Do 4dσ and 4fσ cross in NeH¹⁰⁺?

An electron in ℝ³ has H = −½Δ − 10/r_A − 1/r_B in atomic units, with A and B fixed R apart. In ξ = (r_A+r_B)/R and η = (r_B−r_A)/R, the level 4dσ has axial angular momentum m = 0, one node in ξ and 2 nodes in η, and 4fσ has m = 0, no node in ξ and 3 nodes in η (the names are those of the united atom). Are their energies E(R) ever equal?

Bounds are rounded outwards (lower ones down, upper ones up). The column "apart by at least" and the percentage come from the printed bounds.

4dσ starts from charge 11's 4d as −121/32 − 0.3601R². 2sσ, 3pσ and 4dσ never cross, so at large R they end at −25/2 (n = 2 on A), −50/9 (n = 3 on A) and −25/8 (n = 4 on A), 4dσ with parabolic numbers n₁ = 1, n₂ = 2. There it is about −25/8 − 1/R − 3/(5R²).
4fσ starts from charge 11's 4f as −121/32 − 0.1200R². 1sσ, 2pσ, 3dσ and 4fσ never cross, so at large R they end at −50 (n = 1 on A), −25/2 (n = 2 on A), −50/9 (n = 3 on A) and −25/8 (n = 4 on A), 4fσ with parabolic numbers n₁ = 0, n₂ = 3. There it is about −25/8 − 1/R − 9/(5R²).
These series put 4dσ lower at small R and 4fσ lower at large R.

With E = −2p²/R², 2r_Ar_B(H−E) is the sum of X = −∂(ξ²−1)∂ + p²(ξ²−1) − 11Rξ on ξ > 1 and Y = −∂(1−η²)∂ + p²(1−η²) − 9Rη on |η| < 1. 4dσ pairs X's second eigenvalue α with Y's third β, and 4fσ the lowest with the fourth. As α + β grows with p and vanishes at the level, a level is above a trial energy exactly when its α + β > 0 there. On Laguerre and Legendre series, X and Y are diagonal plus a sum of squares. Dropping the squares beyond a cut gives exact floors under α and β, and zeroing the coefficients beyond it gives ceilings.
At R = 0.8 and p = 1.12, 4dσ has α ≤ −7.97 and β ≤ 7.84, so α + β ≤ −0.13; 4fσ has α ≥ −13.06 and β ≥ 13.19, so α + β ≥ 0.13. So 4dσ < −2(1.12/0.8)² < 4fσ.
At R = 1.3 and p = 1.83, 4dσ has α ≥ −9.9 and β ≥ 10.1, so α + β ≥ 0.2; 4fσ has α ≤ −15.5 and β ≤ 15.2, so α + β ≤ −0.3. So 4fσ < −2(1.83/1.3)² < 4dσ.
Hence they cross between 0.8 and 1.3. At 1.3, cuts at N Laguerre and L Legendre terms give:
N | L | 4fσ | 4dσ | apart by at least | time
3 | 5 | [−4.71, −3.85] | [−4.20, −3.77] | overlap | 6 ms
3 | 7 | [−4.131, −4.091] | [−3.897, −3.845] | 0.194 | 6 ms
4 | 9 | [−4.097, −4.095] | [−3.868, −3.867] | 0.227 | 7 ms

Bisecting [0.8, 1.3], with cuts that enclose each level to 1/30 of their difference before rounding:
R | 4dσ | 4fσ | lower | N, L (each the larger of the two levels')
1 | [−3.962, −3.961] | [−3.947, −3.946] | 4dσ | 4, 8
1.2 | [−3.91, −3.90] | [−4.05, −4.04] | 4fσ | 4, 8
1.1 | [−3.936, −3.935] | [−3.992, −3.991] | 4fσ | 4, 8
1.05 | [−3.950, −3.949] | [−3.969, −3.967] | 4fσ | 4, 8
1.02 | [−3.9573, −3.9571] | [−3.9546, −3.9545] | 4dσ | 4, 9
1.04 | [−3.953, −3.952] | [−3.964, −3.963] | 4fσ | 4, 8
1.03 | [−3.9548, −3.9546] | [−3.9590, −3.9589] | 4fσ | 4, 9
1.025 | [−3.95595, −3.95592] | [−3.95677, −3.95675] | 4fσ | 4, 9
1.022 | [−3.9567, −3.9566] | [−3.9555, −3.9554] | 4dσ | 4, 9
A crossing lies in [1.022, 1.025], a range of 0.29%. The product RE falls as R grows, by the virial theorem, so the energy there is between 1.025×(−3.956)/1.022 ≥ −3.968 and 1.022×(−3.9566)/1.025 ≤ −3.945, using long cuts for 4dσ's floor at 1.025 and its ceiling at 1.022.

There, uncertified, 4dσ has kinetic energy 3.70, ⟨ξ⟩ = 2.02 and ⟨η⟩ = −0.28 in its eigenfunctions of X and Y, and 4fσ has 4.40, 2.30 and −0.22, so the slopes differ by 0.70/1.02 ≈ 0.69. Both have m = 0, yet the non-crossing rule fails, because α is a further conserved quantity: about −8.85 for 4dσ and −14.0 for 4fσ.

Since RE falls, on a stretch [x, y] the difference 4dσ − 4fσ is at least (y × 4dσ's floor at y − x × 4fσ's ceiling at x)/y:
on [2.11, 2.5], (2.11×4.3 − 2.5×3.56)/2.5 ≥ 0.0692;
on [1.83, 2.11], (1.83×4.3 − 2.11×3.64)/2.11 ≥ 0.0893;
on [1.64, 1.83], (1.64×4.26 − 1.83×3.7)/1.83 ≥ 0.117;
on [1.51, 1.64], (1.51×4.2 − 1.64×3.76)/1.64 ≥ 0.107;
on [1.41, 1.51], (1.41×4.15 − 1.51×3.8)/1.51 ≥ 0.0751;
on [1.335, 1.41], (1.335×4.11 − 1.41×3.83)/1.41 ≥ 0.0613;
on [1.3, 1.335], (1.3×4.09 − 1.335×3.86)/1.335 ≥ 0.122.
That excludes a crossing from 1.3 to 2.5.